Sum-rule bounds on the polarizability of dichlorine

Dichlorine, Cl₂, has a bond of 2.01 Å along z. Ĥ is the Coulomb Hamiltonian of 10 electrons (24 more are frozen) in 10 orbitals: 5σg² 2πu⁴ 2πg⁴ of Hartree–Fock (RHF) in aug-cc-pVDZ, and the 5 virtual combinations spanning their coupled response to an electric field along z. Its rounded integrals define a finite-basis problem, not the continuum one. Energies are in Eh, with totals counted from E(RHF) = −918.966 Eh. The Fock levels are 5σg −0.597, 2πu −0.569, 2πg −0.448, v₁ 0.028, v₂ 0.343 and v₃ 0.422. Percentages are uncertified weights of vectors in excitations i → a of the RHF determinant (only the largest are listed).

ψ is the lowest of 2584 ¹Ag states (in D₂h). An excited state n, at ω above it, has strength s = |⟨n|Z|ψ⟩|², where Z sums the electrons' coordinates. Bound α_zz = 2Σs/ω in atomic units, from the sums m_k = Σsωᵏ, which are expectation values in ψ, and a sharp floor under ω. Bounds are rounded outwards. Widths are taken from the printed bounds; other table entries, intermediate steps and diagnostics use unrounded values.

Z takes ψ into 2484 excited ¹B₁u states, as 54% 5σg → v₁ and 39% 2πg → v₂. The lowest (91% 5σg → v₁) has ω ≥ Δ = 0.430. Both ψ and Δ come from an untimed diagonalization, and are then verified. The sums are m₀ = 9.56085, m₁ = 4.85021, m₂ = 2.50543 and m₃ = 1.32654. Putting every ω at Δ gives Unsöld's α_zz ≤ 2m₀/Δ = 19.122/0.430 ≈ 44.5. The mean is a₁ = m₁/m₀ = 0.50730, so by convexity α_zz ≥ 19.122/0.50730 ≈ 37.69. With the variance b₁² = m₂/m₀ − a₁² ≈ 0.00470, the worst case is a 2×2 matrix with elements a₁, b₁ and a* that has one level at Δ. That needs a* = 0.430 + 0.00470/(0.50730 − 0.430) ≈ 0.4908, so α_zz ≤ 19.122/(0.50730 − 0.00470/0.4908) ≈ 38.42. From m₃ the true element is a₂ ≈ 0.7289, and 19.122/(0.50730 − 0.00470/0.7289) ≈ 38.17 is a lower bound again. In general the sums through m_2k fix k Lanczos steps, and α_zz = 2m₀/(a₁ − b₁²/(a₂ − b₂²/…)). As the derivatives of 1/ω alternate in sign, this is too low when cut off after a_k (Gauss), and too high when closed by the a* that puts a pole at Δ (Radau):
k | a_k | b_k | a* | α_zz ≥ | ≤ | width/middle
1 | 0.5073 | 0.06855 | 0.4908 | 37.69 | 38.42 | 1.9%
2 | 0.7289 | 0.4517 | 1.287 | 38.17 | 38.32 | 0.39%
3 | 1.603 | 0.6780 | 1.883 | 38.282 | 38.307 | 0.065%
4 | 2.371 | 0.8685 | 1.974 | 38.3004 | 38.3047 | 0.011%

The 4 steps take 30 ms. At k = 2, Gauss puts the rounded strengths 8.846 at 0.488 and 0.715 at 0.748, and Radau 3.642 at 0.430, 5.908 at 0.553 and 0.010 at 1.540. The uncertified spectrum's main lines are 3.51 at 0.430 (91% 5σg → v₁) and 5.96 at 0.548 (88% 2πg → v₂). Radau's pole at Δ gives 44% of its bound, and the real level 43% of α_zz. The upper side has 8.3% of the unrounded slack. The oscillator strengths sum to 2m₁ = 9.70, against 10 active electrons.

For comparison, coupled Hartree–Fock with all electrons and all of aug-cc-pVDZ gives α_zz = 41.5 (uncertified). At a frequency ν < 0.430, 2/ω becomes 1/(ω − ν) + 1/(ω + ν). At k = 4, the ν² coefficient of α_zz lies in [160.72, 161.02], and α_zz(ν) in:
ν | k = 1 | k = 2 | k = 4
0.13 | [40.3, 41.5] | [41.01, 41.27] | [41.237, 41.249]
0.26 | [51.1, 54.7] | [52.8, 54.2] | [53.94, 54.05]
0.39 | [92.1, 146.0] | [103, 138] | [128.1, 136.3]

Changing Cl–Cl from 2.01 Å, with new orbitals:
Cl–Cl | Δ | m₀ | a₁ | b₁ | α_zz at k = 1 | at k = 4
1.70 Å | 0.446 | 9.060 | 0.5708 | 0.0495 | [31.74, 32.05] | [31.8977, 31.9018]
2.40 Å | 0.335 | 8.061 | 0.3867 | 0.117 | [41.6, 44.4] | [44.2494, 44.2533]
2.70 Å | 0.286 | 6.164 | 0.3278 | 0.122 | [37.6, 40.5] | [40.3796, 40.3887]
3.20 Å | 0.260 | 3.314 | 0.3182 | 0.151 | [20.8, 23.4] | [23.302, 23.313]

So α_zz is higher at 2.40 Å than at any other value shown.